Zero-point energy of PH₂⁺ with the exact kinetic energy

In PH₂⁺, let ρ₁ and ρ₂ be the vectors from the central P to the two H atoms, in units of 1.427 Å, and θ the angle between them. Put uᵢ = 1/|ρᵢ|, zᵢ = 1 − uᵢ and d = cos θ + 0.033. With the commonest isotopes and the centre of mass removed, in cm⁻¹,

H = −8.214(∇₁² + ∇₂²) − (0.517∇₁ + 0.517∇₂)² + V₁ + V₂ + 8.214(u₁² + u₂²)(1160d² + 220d³) + W,
Vᵢ = 165000zᵢ² − 38000zᵢ³ + 20000zᵢ⁶,
W = −320z₁z₂ − 3500(z₁u₁d + z₂u₂d).

The potential was fitted to B3LYP/def2-TZVPP gradients near equilibrium, except for the sixth powers, which were added to keep each Vᵢ above most of its quadratic term. The rounded numbers define H. Bound the lowest of its levels E₀ ≤ E₁ ≤ … with zero angular momentum and no exchange symmetry imposed. All claims are about this model, not about experiment.

Bounds, including any figure marked "at least", are rounded outwards (lower ones down, upper ones up), and the coefficients of inequalities in the safe direction. Gaps and percentages come from the printed bounds.

Three steps lead to a solvable operator below H. The term with the sum of gradients is the central P atom's kinetic energy, which is nonnegative and is dropped. By Sturm's theorem Vᵢ ≥ 142000zᵢ². And completing squares, −320z₁z₂ ≥ −160(z₁² + z₂²) and −3500zᵢuᵢd ≥ −3390zᵢ² − 110·8.214uᵢ²d².

At zero angular momentum ψ depends only on the lengths ρᵢ and on c = cos θ, and on ρ₁ρ₂ψ each −∇ᵢ² acts as −∂²/∂ρᵢ² + uᵢ²L², with L² = −∂_c(1 − c²)∂_c. What is left therefore separates, since both bonds see the same angular operator L² + 1050d² + 220d³. Its lowest levels λ are at least 31.59, 95.15 and 157.46, as found in Legendre polynomials with the potential among high degrees replaced by its minimum.

Each bond is then a Kratzer problem k(−∂²/∂ρ² + λu²) + Dz², with levels D(1 − g/n²) for g = D/k and n = v + ½ + √(g + λ + ¼), v = 0, 1, …. For P–H, k = 8.214 and D = 142000 − 160 − 3390 = 138450, so g ≈ 16855.4 and the lowest has n − √g ≈ 0.622566 and an energy of at least 1318.32. Adding the two bonds' energies at the same λ, for quanta (v₁, v₂, angular), gives E₀ ≥ 2636.64 from (0, 0, 0), E₁ ≥ 3661.12 from (0, 0, 1), E₂ ≥ 4658.04 from (0, 0, 2) and E₃ ≥ 4715.14 from (0, 1, 0) (100 ms).

That bound on E₀ is 264.4 under the best upper bound below, or 9.1% of E₀. In the best trial state below (uncertified), the central atom's kinetic energy accounts for 44.6 of it, the lowered stretching curves for 161.7 and the cross terms for 51.1; the other 7 is gained by relaxing the state.

Now take ρ₁^139.4 exp(−139ρ₁) ρ₂^139.4 exp(−139ρ₂) (1 − cos θ)^17(1 + cos θ)^16 times a polynomial in ρ₁, ρ₂ and cos θ. All integrals are rational multiples of its norm (4.1 s). The Ritz energy ε is an upper bound, and with E₁ ≥ 3661.12 and the variance σ², Temple's lower bound is ε − σ²/(3661.12 − ε), provided that the denominator is positive.

degree | functions | ε | σ² | Temple's bound | gap/E₀
0 | 1 | 2903.7 | 7085 | 2894.2 | 0.33%
2 | 10 | 2901.5 | 2037 | 2898.8 | 0.093%
4 | 35 | 2901.05 | 81.48 | 2900.93 | 0.0041%
6 | 84 | 2901.033 | 12.74 | 2901.016 | 0.00059%
8 | 165 | 2901.0314 | 1.868 | 2901.0289 | 8.6×10⁻⁵%
10 | 286 | 2901.03122 | 0.3523 | 2901.03074 | 1.7×10⁻⁵%

So 2901.03074 ≤ E₀ ≤ 2901.03122 for PH₂⁺. The harmonic frequencies of this H are 2368.3, 2362.5 and 1135.9, and half their sum, 2933.35, is too high by at least 32. The best state has ⟨zᵢ⟩ = 0.0100 and ⟨d⟩ = −0.0030, uncertified.

Gaps and ratios use the printed bounds unless stated. Intermediate decimals and uncertified values are each rounded from full precision, but the half sum and the gain from relaxing use the printed ones. The final lower bound is the row of degree 10.